A lower bound from overlapping impurity models for a C₁₃H₁₃ radical with one hexagon in the Hubbard model

The molecule is C₁₃H₁₃, with the SMILES [CH2]C(=C)C1=CC(=C)C=CC1=CC=C. Its 13 carbons, numbered in that order, have one π orbital each, and the 13 bonds are 1–2–3, 4–5–6–7, 8–9–10–11–12–13, 2–4, 4–10 and 6–8. The Hamiltonian is H = −t Σ hᵢⱼ + U Σ nᵢ↑nᵢ↓, where hᵢⱼ = Σσ (c†ᵢσ cⱼσ + h.c.) hops along a bond. Here t = 1 and U = 1, so energies are in units of t.

We bound E₀, the lowest energy of this finite lattice model with 13 π electrons, by writing H as small impurity models plus free electrons.

Bounds are rounded outwards (lower ones down, upper ones up, after a tiny safety margin that can shift even round values). Gaps and their percentages come from the printed numbers.

The Hückel levels are ±2.328, ±1.699, ±1.641, ±1.117, ±0.836, ±0.233 and 0, so 13 free electrons leave an open shell, with one in the orbital at 0. The best determinant found gives −12.602 and a matrix-product state of bond dimension 320 gives E₀ ≤ −12.854. The difference, 0.252, serves as the correlation energy.

Let P be the spin-summed density matrix of free electrons at a temperature τ. For τ = 0.2, the best of seven tried for single atoms, the chemical potential is 0.00 and the occupations, each rounded from its full value, are over 1.99 (×3), 1.99, 1.97, 1.53, 1.00, 0.47, 0.03, 0.01 and under 0.01 (×3). In P, atom i is tied to just one other orbital, its bath fᵢ ∝ Σ Pᵢⱼcⱼ over j ≠ i. Since n↑n↓ = 0.5(n − 1)² + 0.5(n − 1), we take from H, for each atom, the two-orbital piece 0.5(nᵢ − 1)² − vΣσ(c†ᵢσfᵢσ + h.c.), with fᵢ normalized. What remains has no interaction, and the lowest energies of all the parts add up to a lower bound, although the fᵢ overlap. A piece's lowest energy is 0.25 − √(0.0625 + 4v²). Below, fᵢ is row i of 100P, rounded and without its smallest entries, for the first of the equivalent atoms; v is tuned; and the slack is the piece's mean in the symmetry-averaged trial state less its bound.

atoms | fᵢ ∝ | v | energy ≥ | slack
1, 3 | 65c₂ − 18c₅ − 10c₁₀ + 8c₈ + 6c₇ + 4c₁₂ | 0.12 | −0.0966 | 0.075
2 | 65c₁ + 65c₃ + 37c₄ − 7c₁₁ − 4c₆ + 4c₁₃ | 1.08 | −1.9245 | 0.026
4 | 68c₅ + 49c₁₀ + 37c₂ − 22c₈ − 16c₇ − 10c₁₂ | 0.41 | −0.6073 | 0.026
5 | 68c₄ + 51c₆ − 24c₉ − 18c₁ − 18c₃ − 12c₁₁ + 8c₁₃ | 0.28 | −0.3633 | 0.035
6 | 67c₇ + 51c₅ + 49c₈ − 16c₁₀ + 5c₁₂ − 4c₂ | 0.54 | −0.8586 | 0.021
7 | 67c₆ − 18c₉ + 17c₁₁ − 16c₄ − 12c₁₃ + 6c₁ + 6c₃ | 0.11 | −0.0831 | 0.064
8 | 74c₉ + 49c₆ − 22c₄ − 16c₁₁ + 10c₁₃ + 8c₁ + 8c₃ | 0.3 | −0.4001 | 0.030
9 | 74c₈ + 53c₁₀ − 24c₅ − 18c₇ − 11c₁₂ | 0.37 | −0.5311 | 0.023
10 | 57c₁₁ + 53c₉ + 49c₄ − 21c₁₃ − 16c₆ − 10c₁ − 10c₃ | 0.36 | −0.5122 | 0.032
11 | 57c₁₀ + 57c₁₂ + 17c₇ − 16c₈ − 12c₅ − 7c₂ | 0.17 | −0.1721 | 0.061
12 | 79c₁₃ + 57c₁₁ − 11c₉ − 10c₄ + 5c₆ + 4c₁ + 4c₃ | 0.54 | −0.8586 | 0.014
13 | 79c₁₂ − 21c₁₀ − 12c₇ + 10c₈ + 8c₅ + 4c₂ | 0.15 | −0.1406 | 0.052

The 13 pieces add up to at least −6.6447. H's one-body matrix less theirs has eigenvalues e = ±1.5018, ±0.9268, ±0.5601, ±0.3766, ±0.0600, ±0.0001 and 0, and the remainder is Σ e(n − 1) over those orbitals. With 13 electrons Σ e(n − 1) is at least −6.851, so E₀ ≥ −6.851 − 6.6447 = −13.4957. The 13 pieces' slacks add up to 0.534, which is 83% of the 0.6417 between this and the upper bound.

With P unrounded, τ sets how far the baths reach. A piece can also be a bond with its baths (orthogonalized to it and each other), any one-body terms and tuned shares of U. Each bound is found and verified in about 0.2 s for atoms and 1.3 s for bonds, and gaps are shares of the correlation energy.

τ | neighbours' share of Σ Pᵢⱼ², i ≠ j | E₀ ≥ from 13 atoms | gap | E₀ ≥ from 13 bonds | gap
0.1 | 87% | −13.598 | 295% | −13.021 | 66%
0.2 | 91% | −13.492 | 253% | −13.053 | 79%
0.3 | 93% | −13.504 | 258% | −13.048 | 77%
0.5 | 96% | −13.646 | 314% | −13.044 | 75%
0.7 | 98% | −13.759 | 359% | −13.071 | 86%
1 | 99% | −13.860 | 399% | −13.111 | 102%
2 | 99.9% | −13.975 | 445% | −13.163 | 123%

Without baths, the bounds and gaps are −15.709 (1133%) for atoms, −14.772 (761%) for bonds, −13.927 (426%) for triples and −13.300 (177%) for connected sets of four. At best, −13.021 ≤ E₀ ≤ −12.854. At other U, the best of those temperatures give:

U | best determinant | E₀ ≤ | τ | E₀ ≥ from atoms | gap | τ | E₀ ≥ from bonds | gap
0.5 | −14.149 | −14.213 | 0.1 | −14.489 | 431% | 0.1 | −14.275 | 97%
2 | −9.778 | −10.524 | 0.5 | −11.796 | 171% | 0.7 | −10.905 | 51%
4 | −6.003 | −7.245 | 1 | −9.152 | 154% | 1 | −7.810 | 45%
8 | −3.184 | −4.141 | 2 | −5.876 | 181% | 2 | −4.624 | 50%